Onsager's bound for 50 line charges in a round harmonic trap

50 classical line charges (or point vortices) move in a plane: 12 of kind A (charge q = 2, stiffness s = 1), 30 of kind B (charge q = 1, stiffness s = 6) and 8 of kind C (charge q = 1, stiffness s = 8). A pair at distance r has the energy −qq′ ln r, and the trap gives each particle qsρ²/2, where ρ is its distance from the centre. Enclose the lowest energy E₀.

Bounds are rounded outwards (lower ones down, upper ones up). Percentage gaps come from the printed bounds.

Onsager's idea is to smear each charge over a disc of radius a. By Newton's theorem that can only lower the repulsions, and it adds the self-energy q²(1/8 − ½ ln a). The result is a charged fluid, whose energy is convex in its density, so it can't lie below the fluid's equilibrium.

The fluid. A layer that encloses the charge y balances at ρ² = y/s, and adds (y/2)(1 − ln(y/s)) per unit charge, whose integral is y²(3/8 − ¼ ln(y/s)). Stiffer kinds lie inside, with empty gaps between them.
kind | y | ρ | energy
C | 0 to 8 | 0 to 1 | 24.00
B | 8 to 38 | 1.155 to 2.517 | −144.24
A | 38 to 62 | 6.164 to 7.874 | −1753.01
The total is −1873.25.

Smearing also raises a particle's trap energy by (1/4)qsa². The two costs are least at a² = q/s, when the disc has the fluid's density, and then total q²(3/8 − ½ ln a). The table uses the unrounded a.
kind | a | cost each | cost in all
A | 1.4142 | 0.80685 | 9.68
B | 0.4082 | 0.82294 | 24.69
C | 0.3536 | 0.89486 | 7.16
Subtracting 41.53 gives E₀ ≥ −1914.78.

The best of 300 numerical descents gives −1914.78 ≤ E₀ ≤ −1911.91. Its particles lie at these ρ:
kind | fluid | crystal | 2a | median distance to the nearest particle of any kind
A | 6.16–7.87 | 12 at 7.00 | 2.83 | 3.62
B | 1.15–2.52 | 12 at 1.49–1.51, 18 at 2.17–2.20 | 0.82 | 0.74
C | 0.00–1.00 | 1 at 0.0008, 7 at 0.71 | 0.71 | 0.61

Overlapping discs account for 0.7% of the gap (uncertified, from unrounded values): 48 BB pairs within 0.82, the closest at 0.69 (0.5%) and 10 CC pairs within 0.71, the closest at 0.61 (0.2%). The rest is the smeared crystal's energy above the fluid's. Relative to Σq² = 86, the gap is 3.3%. Other shapes, each at its best size, do no better:
smearing | lower bound | gap
hollow rings | −1918.94 | 8.2%
Gaussian clouds | −1916.44 | 5.3%
discs of one radius, 0.566 | −1930.0 | 21%